Quantum bond vibrations in an acyclic C₁₄H₁₆ skeleton

In a Su–Schrieffer–Heeger model without Coulomb terms, 14 π electrons in all, each of spin ½, move on 14 carbon atoms, bonded along 1–2–3–4–5–6–7–8–9–10–11, 3–14, 7–12–13. The one-electron matrix h has −t on each of the 13 bonds, and each t is the coordinate of its own untruncated oscillator, with the potential (t − 1)²/κ and the quantum ω. In units of an unstrained bond's hopping, κ = 0.5 and ω = 0.1. Enclose the ground energy E, counted from the free oscillators' zero-point energy.

Bounds are rounded outwards (lower ones down, upper ones up), and both terms of a bond's energy are rounded so as to lower it. The tables' gaps come from the printed numbers.

At t = 1, det(x + h) = x¹⁴ − 13x¹² + 64x¹⁰ − 150x⁸ + 174x⁶ − 95x⁴ + 21x² − 1. The occupied Hückel levels are −2.102, −1.911, −1.527, −1.202, −0.801, −0.668, −0.253, which before rounding give −16.930. A Lewis structure that doubles 1–2, 3–14, 4–5, 6–7, 8–9, 10–11, 12–13, at t = 1.5, gives E ≤ −7·2.5 = −17.5.

At any geometry the electrons' energy is at least −tr|X|, with X = h − μ, and tr|X| ≤ tr(A + XA⁻¹X)/2 for every matrix A > 0. That is quadratic in the t's, so H lies above a set of softened harmonic oscillators. For μ = 0 and a diagonal A, each atom adds −A/2. A bond gains −ct², with c the mean of 1/A on its two atoms, and its ground energy is −c/(1 − κc) + (ω/2)(√(1 − κc) − 1).
A = 1.9, as in McClelland's bound, gives E ≥ −14·0.95 − 13(0.7143 + 0.0071) = −22.6782. Better, take A = 1.4 on the four atoms with one bond, 1.9 on the eight atoms with two bonds and 2.3 on the two atoms with three bonds:
three bonds of type 1–2: c = 165/266, 1 − κc = 367/532, energy −0.8992 − 0.0085
one bond of type 1–3: c = 185/322, 1 − κc = 459/644, energy −0.8062 − 0.0078
four bonds of type 2–2: c = 10/19, 1 − κc = 14/19, energy −0.7143 − 0.0071
five bonds of type 2–3: c = 210/437, 1 − κc = 332/437, energy −0.6326 − 0.0065
So E ≥ −(4·1.4 + 8·1.9 + 2·2.3)/2 − 3·0.9077 − 1·0.814 − 4·0.7214 − 5·0.6391 = −22.3182.

From above, relaxing the bonds to t = 1 + κp, with p the bond order, moves the levels to −2.72, −2.47, −2.04, −1.65, −1.19, −1.00, −0.45, at an elastic cost of 3.068. From the unrounded levels, that determinant gives E ≤ −19.945, and mixing in states with one phonon and one electron–hole pair gives E ≤ −19.973 (20 ms). The unrounded levels' HOMO–LUMO gap goes from 0.507 to 0.890. The tables give upper minus lower bound relative to the upper bound's gain over Hückel, here 3.043. The choice A = |X|, with μ at the Fermi level, makes the inequality exact at one geometry. At the relaxed one its diagonal is 1.37, 1.78, 2.09, 1.61, 1.74, 1.62, 1.98, 1.69, 1.67, 1.82, 1.31, 1.79, 1.34, 1.19. The first two rows are worked above, and each later bound is a separate certificate with a full matrix A.
A | E ≥ | gap
a number | −22.6782 | 89%
by number of bonds | −22.3182 | 77%
|X| with every t ≈ 1.32 | −20.415 | 15%
|X| at the relaxed geometry | −20.099 | 4.1%
optimized (20 ms) | −20.097 | 4.1%

At the relaxed geometry the comparison potential touches the true one and is convex, so for classical nuclei that geometry is the global minimum (to 10⁻⁶ in energy). The optimized A leaves frequencies of 0.63, 0.66, 0.68, 0.71, 0.72, 0.76, 0.77, 0.82, 0.83, 0.85, 0.86, 0.87, 0.88 times ω. Against the determinant it loses 0.152, 1.5% of that in the potential's minimum and 98.5% in zero-point energy, while the phonon admixture gains 0.028. Uncertified:
bonds | Hückel p | relaxed t | mean t in the lower bound
1–2 | 0.91 | 1.47 | 1.47
2–3 | 0.40 | 1.17 | 1.17
3–4 | 0.46 | 1.20 | 1.21
3–14 | 0.78 | 1.42 | 1.41
4–5 | 0.74 | 1.40 | 1.39
5–6 | 0.57 | 1.25 | 1.26
6–7 | 0.66 | 1.37 | 1.35
7–8 | 0.49 | 1.22 | 1.22
7–12 | 0.43 | 1.19 | 1.19
8–9 | 0.77 | 1.41 | 1.40
9–10 | 0.49 | 1.21 | 1.21
10–11 | 0.86 | 1.45 | 1.45
12–13 | 0.89 | 1.46 | 1.45

one change | range of relaxed t | E ≥, relaxed A | E ≥, optimized A | E ≤ | gap
ω = 0.03 | as above | −19.992 | −19.992 | −19.954 | 1.3%
ω = 0.3 | as above | −20.405 | −20.385 | −20.023 | 12%
ω = 0.5 | as above | −20.711 | −20.661 | −20.065 | 19%
ω = 1 | as above | −21.475 | −21.306 | −20.149 | 36%
κ = 0.1 | 1.04 to 1.09 | −17.563 | −17.562 | −17.531 | 5.2%
κ = 0.2 | 1.08 to 1.18 | −18.195 | −18.195 | −18.137 | 4.8%
κ = 0.3 | 1.11 to 1.28 | −18.829 | −18.827 | −18.745 | 4.5%
κ = 1.2 | 1.34 to 2.15 | −24.603 | −24.600 | −24.381 | 2.9%
κ = 1.5 | 1.40 to 2.44 | −26.565 | −26.562 | −26.318 | 2.6%